Testing whether energies add for a quadratic-plus-quartic potential on the line

(a) A particle on the line has H = −d²/dx² + V with V = x⁴ + x²/4 (ħ²/2m = 1). E₀ is its lowest energy. The ground state has no node, so work among even states. By symmetry all formulas are written for x > 0. Let e₁ and e₂ be the corresponding energies with V replaced by V₁ = x⁴ and by V₂ = x²/4. Prove or refute the claim E₀ ≥ e₁ + e₂.
(b) As in (a), with V = x⁴ + x²/2 and V₂ = x²/2.
(c) As in (a), with V = x⁴ + 2x² and V₂ = 2x².

Bounds are rounded outwards (lower ones down, upper ones up). Percentages and bounds on e₁ + e₂ come from the rounded numbers as printed.

(a) Adding the two Hamiltonians counts the kinetic energy twice, so the claim is not automatic. For real W(x), integrating ‖ψ′ + Wψ‖² by parts gives H = A†A + U, with A = d/dx + W and U = V + W′ − W² (W(0) = 0 leaves no boundary term). As A†A ≥ 0, H ≥ inf U, and a number lies under U if the difference can be written with no negative term.

For V₁. With W = bx² + ax, U = (1 − b²)x⁴ − 2abx³ − a²x² + 2bx + a, and inf U is largest near a = 0.945 and b = 0.353. For W = 3x²/8 + 15x/16,
  W′ = 3x/4 + 15/16 and W² = 9x⁴/64 + 45x³/64 + 225x²/256
  U = 55x⁴/64 − 45x³/64 − 225x²/256 + 3x/4 + 15/16
  U − 15/16 = 55x⁴/64 − 45x³/64 − 225x²/256 + 3x/4 = (55/64)x²(x − 1)² + (65/64)x(x − 89/104)² + 331x/53248 ≥ 0
so e₁ ≥ 15/16 > 0.93.

For V₂. With W = ax, U = (1/4 − a²)x² + a, and inf U is largest near a = 0.500. For W = x/2,
  W′ = 1/2 and W² = x²/4
  U = 1/2
so e₂ ≥ 1/2 = 0.5.

For V. The state ψ = e^(−ax²/2) has ⟨xⁿ⁺²⟩/⟨xⁿ⟩ = (n + 1)/(2a), and kinetic energy a/2. So ⟨H⟩ = a/2 + 3/(4a²) + 1/(8a), which has a minimum near a = 1.50, and a = 3/2 gives E₀ ≤ 3/4 + 1/3 + 1/12 = 7/6 < 1.17.

So E₀ ≤ 1.17 < 1.43 ≤ e₁ + e₂, and the claim is false. Numerically (uncertified) e₁ ≈ 1.060, e₂ ≈ 0.500 and E₀ ≈ 1.149, so the sum is off by 36% of the zero-point energy.

(b) For V₁. With W = bx² + ax, U = (1 − b²)x⁴ − 2abx³ − a²x² + 2bx + a, and inf U is largest near a = 0.945 and b = 0.353. For W = 5x²/12 + 11x/12,
  W′ = 5x/6 + 11/12 and W² = 25x⁴/144 + 55x³/72 + 121x²/144
  U = 119x⁴/144 − 55x³/72 − 121x²/144 + 5x/6 + 11/12
  U − 11/12 = 119x⁴/144 − 55x³/72 − 121x²/144 + 5x/6 = x(x − 1)²(119x/144 + 5/6) + x³/18 ≥ 0
so e₁ ≥ 11/12 > 0.91.

For V₂. With W = ax, U = (1/2 − a²)x² + a, and inf U is largest near a = 0.707. For W = 7x/10,
  W′ = 7/10 and W² = 49x²/100
  U = x²/100 + 7/10
  U − 7/10 = x²/100 ≥ 0
so e₂ ≥ 7/10 = 0.7.

For V. The state ψ = e^(−ax²/2) has ⟨xⁿ⁺²⟩/⟨xⁿ⟩ = (n + 1)/(2a), and kinetic energy a/2. So ⟨H⟩ = a/2 + 3/(4a²) + 1/(4a), which has a minimum near a = 1.56, and a = 3/2 gives E₀ ≤ 3/4 + 1/3 + 1/6 = 5/4 = 1.25.

So E₀ ≤ 1.25 < 1.61 ≤ e₁ + e₂, and the claim is false. Numerically (uncertified) e₁ ≈ 1.060, e₂ ≈ 0.707 and E₀ ≈ 1.233, so the sum is off by 43% of the zero-point energy.

(c) For V₁. With W = ax, U = x⁴ − a²x² + a, and inf U is largest near a = 1.00. For W = x,
  W′ = 1 and W² = x²
  U = x⁴ − x² + 1
  U − 3/4 = x⁴ − x² + 1/4 = (x² − 1/2)² ≥ 0
so e₁ ≥ 3/4 = 0.75.

For V₂. With W = ax, U = (2 − a²)x² + a, and inf U is largest near a = 1.41. For W = 7x/5,
  W′ = 7/5 and W² = 49x²/25
  U = x²/25 + 7/5
  U − 7/5 = x²/25 ≥ 0
so e₂ ≥ 7/5 = 1.4.

For V. The state ψ = e^(−ax²/2) has ⟨xⁿ⁺²⟩/⟨xⁿ⟩ = (n + 1)/(2a), and kinetic energy a/2. So ⟨H⟩ = a/2 + 3/(4a²) + 1/a, which has a minimum near a = 1.89, and a = 2 gives E₀ ≤ 1 + 3/16 + 1/2 = 27/16 < 1.69.

So E₀ ≤ 1.69 < 2.15 ≤ e₁ + e₂, and the claim is false. Numerically (uncertified) e₁ ≈ 1.060, e₂ ≈ 1.414 and E₀ ≈ 1.678, so the sum is off by 47% of the zero-point energy.